Six quantum particles joined as a ladder with three rungs: bounds from springs

Six distinguishable particles of mass 1 move in the three-dimensional continuum at zero total momentum. They are bonded along 12, 14, 23, 25, 36, 45, 56, and H = Σpᵢ²/2mᵢ + Σ_bonds v(r), with ħ = 1. Bound the ground-state energy E for v = −1/√r and v = r^(3/2).

Bounds are rounded outwards (lower ones down, upper ones up), and the constants in their formulas in the safe direction. Percentages come from the printed numbers.

If the kinetic energy is at least Σap², with each p conjugate to its bond, then E is at least the sum of the lowest levels e(a) of ap² + v. The naive split divides each particle's 1/2m equally among its bonds. Any springs kr²/2 on the bonds give a split that wastes nothing: if their ground state has ⟨r²⟩ = (3/2)D on a bond, then a = kD²/2 and p = Σₗ⟨rₗ·r⟩pₗ/⟨r²⟩ (optimized Hall–Post). In the tables D, a and e are rounded down in turn, and sums count each bond of a row. For k = 1 the normal modes' z = ω² solve (z − 1)(z − 2)(z − 3)²(z − 5) = 0, and are 1, 2, 3, 3, 5, so Σω = ΣD ≈ 8.114.
bonds | naive a | D | a
12, 23, 45, 56 | 1/4 + 1/6 = 5/12 | 1.1627604 | 0.6760058
14, 36 | 1/4 + 1/4 = 1/2 | 1.1978259 | 0.7173934
25 | 1/6 + 1/6 = 1/3 | 1.0676893 | 0.5699802

For v = −1/√r, scaling gives e(a) ≥ −0.438042/a^(1/3). The best springs obey k ∝ 1/D^(5/4), solved by iteration (0.04 s) and rounded.
bond | naive e | e at k = 1 | tuned k | D | a | e
12 (×4) | −0.5865 | −0.49912 | 0.85 | 1.25794 | 0.67252 | −0.49998
14 (×2) | −0.5519 | −0.48933 | 0.8 | 1.32394 | 0.70112 | −0.49309
25 | −0.6318 | −0.52832 | 1 | 1.10503 | 0.61054 | −0.51636
Summing over bonds gives E ≥ −4.0816 (naive), −3.50346 (k = 1) and −3.50246 (tuned k). Parabolas α + 0.0292 kr²/2 that touch v lie above it, so envelope theory gives Σα + (3/2)Σω ≤ −4.8053 + 11.2506 × √0.0292, and E ≤ −2.8827. A Gaussian with variances sD has ⟨H⟩ ≤ 2.8127/s − 5.6907/s^(1/4), so E ≤ −3.4005 at s = 2.48. Write it as exp(−ρ²/4s). Any function of this hyperradius ρ sees at most −0.75006∇² − 10.960/√ρ in 15 dimensions, the operator that reproduces those terms, so E ≤ −3.4226. A sum of 50 Gaussians reaches −3.4673 (12 s).
Thus −3.50246 ≤ E ≤ −3.4673. Relative to the best upper bound, the three splits fall short by 18%, 1.0% and 1.0%, and the envelope misses by 17%. Tuning the springs closes 3% of the gap left at k = 1.

For v = r^(3/2), scaling gives e(a) ≥ 2.70809 a^(3/7). The best springs obey k ∝ 1/D^(1/4), solved by iteration (0.04 s) and rounded.
bond | naive e | e at k = 1 | tuned k | D | a | e
12 (×4) | 1.860 | 2.289732 | 0.98 | 1.1743833 | 0.6757963 | 2.289428
14 (×2) | 2.012 | 2.348793 | 0.97 | 1.2140687 | 0.7148719 | 2.345251
25 | 1.691 | 2.128293 | 1 | 1.0725888 | 0.5752233 | 2.136662
Summing over bonds gives E ≥ 13.155 (naive), 15.984807 (k = 1) and 15.984876 (tuned k). Parabolas α + 1.39 kr²/2 that touch v lie above it, so envelope theory gives Σα + (3/2)Σω ≤ 2.338 + 12.048 × √1.39, and E ≤ 16.543. A Gaussian with variances sD has ⟨H⟩ ≤ 3.01180/s + 16.9421 s^(3/4), so E ≤ 15.9979 at s = 0.439. Functions of its hyperradius see at most −0.803147∇² + 2.25043 ρ^(3/2) in 15 dimensions, so E ≤ 15.9944. A sum of 50 Gaussians reaches 15.9887 (3.6 s).
Thus 15.984876 ≤ E ≤ 15.9887. Relative to the best upper bound, the three splits fall short by 18%, 0.024% and 0.024%, and the envelope misses by 3.5%. Tuning the springs closes 2% of the gap left at k = 1.